Is there a gap in a four-state chain with the moves 02 ↔ 11 ↔ 20 and 13 ↔ 22 ↔ 31?

Each site of an infinite chain has the states |0⟩, |1⟩, |2⟩, |3⟩, and H = Σhᵢ, where hᵢ acts on 2 consecutive sites as P₁ + P₂, with orthogonal projectors on
P₁: 3|02⟩ − 2|11⟩ + 2|20⟩
P₂: |13⟩ − 2|22⟩ + |31⟩
Bound Δ, the infimum of the positive spectrum over all finite defects and domain walls between zero-energy states.

All bounds are rounded outwards (lower ones down, upper ones up). The percentage width comes from the printed bounds, as does the factor after “at least”, which is rounded down.

The moves conserve the count N(1) + 2N(2) + 3N(3). Up to period 3, the repeating patterns on which no term acts are 0, 3, 01, 03, 12, 23, 001, 003, 033 and 233.

Upper bounds. H maps a finite defect in such patterns only to other shapes and positions of it, and any positive level among these is at least Δ (z is the Bloch phase per step, tried at ±1). A search of hundreds of defects for low levels gave these examples:
- …333 1 333… and …333 22 333… form a closed class, which travels in steps of 1. On it 6H = [[2+z+z⁻¹,−2−2z⁻¹], [−2−2z,4]]. At z = −1 there is 1 zero mode, and the next level is 2/3.
- …0101 1 1010…, …1010 2 0101…, …1010 02 1010… and …0101 20 0101… form a closed class, which travels in steps of 2. On it 17H = [[8,−4−6z⁻¹,−6,−4], [−4−6z,13,6,6z], [−6,6,9,0], [−4,6z⁻¹,0,4]]. At z = 1 there are 2 zero modes, and the next level is 7/17.
- …000 2 000… and …000 11 000… form a closed class, which travels in steps of 1. On it 17H = [[13+6z+6z⁻¹,−6−4z⁻¹], [−6−4z,4]]. At z = −1 there is 1 zero mode, and the next level is 5/17.
- …0303 1 1212… reaches more than 1000 shapes. Keeping 3, 10, 40, 200, 1000 of them, always adding the narrowest neighbour (widths up to 2, 3, 5, 7, 9), and minimizing ⟨H²⟩/⟨H⟩, which ignores zero modes, gives Δ ≤ 0.191, 0.0799, 0.0591, 0.0499, 0.0448, the last at z = 1.

On 3 sites, h₁+h₂ splits the strings on which it acts into connected classes:
002 011 020 110 200: [[9,−6,6,0,0], [−6,4,−4,0,0], [6,−4,13,−6,6], [0,0,−6,4,−4], [0,0,6,−4,4]]/17, eigenvalues 0 (×3), 11/17, 23/17
the 9 strings connected to 013: characteristic polynomial x⁵(867x⁴ − 3468x³ + 4652x² − 2368x + 365), eigenvalues 0 (×5), 0.272, 0.677, 1.32, 1.73
021 102 111 120 201: [[9,0,−6,0,6], [0,9,−6,6,0], [−6,−6,8,−4,−4], [0,6,−4,4,0], [6,0,−4,0,4]]/17, eigenvalues 0 (×3), 13/17, 21/17
the 9 strings connected to 023: characteristic polynomial x⁵(102x² − 187x + 81)(102x² − 221x + 115), eigenvalues 0 (×5), 0.702, 0.868, 1.13, 1.30
132 213 222 231 312: [[1,0,−2,0,1], [0,1,−2,1,0], [−2,−2,8,−2,−2], [0,1,−2,1,0], [1,0,−2,0,1]]/6, eigenvalues 0 (×3), 1/3, 5/3
133 223 313 322 331: [[1,−2,1,0,0], [−2,4,−2,0,0], [1,−2,2,−2,1], [0,0,−2,4,−2], [0,0,1,−2,1]]/6, eigenvalues 0 (×3), 5/6, 7/6

Lower bounds. Let εₘ be the least nonzero level of m consecutive terms with open ends. Terms more than 1 apart commute, so their products are ≥ 0, and ‖h‖ ≤ 1. Squaring the block and adding its translates, as Knabe did, then gives Δ ≥ (mεₘ − 1)/(m − 1), which no length below makes positive. More flexibly, a semidefinite program makes Σᵢⱼhᵢhⱼ/(m − |i − j|) − γΣhᵢ/m + Y⊗1 − 1⊗Y ≥ 0 on the block, where Y acts on the excited states of m − 1 terms, within each class of strings that they connect. Over all translates Y cancels and only distant products are missing, so H² ≥ γH and Δ ≥ γ.
m | largest matrix | εₘ ≥ | in the class of | unknowns in Y | γ | seconds
2 | 9 | 0.2720 | 013 | 2 | fails (≈ −0.40) | 0.02
3 | 28 | 0.2016 | 0132 | 32 | fails (≈ −0.018) | 0.06
4 | 91 | 0.1411 | 00232 | 484 | 0.0275 | 0.4
5 | 329 | – | – | 8164 | 0.0297 | 102

What mattered at m = 4. Each version of that inequality is limited by a worst block state (uncertified), whose products at distance 0, 1, … add up to about the best γ, in units of its energy. With Y = 0 it has 21, 30, 29, 20% of its energy on successive terms, whereas Y forces equal shares.
version | % of its energy in the leading parts of h | products by distance | γ
Y = 0 | P₁: 58, P₂: 42 | 1.000, −1.145, ≈0, ≈0 | none
no products beyond distance 1 | P₂: 58, P₁: 42 | 1.000, −1.146 | none
full | P₂: 54, P₁: 46 | 1.0000, −1.0028, 0.0303, ≈0 | 0.0275

So 0.0297 ≤ Δ ≤ 0.0448, a width of 34% of the upper bound. The level ε₄ exceeds Δ by a factor of at least 3.1.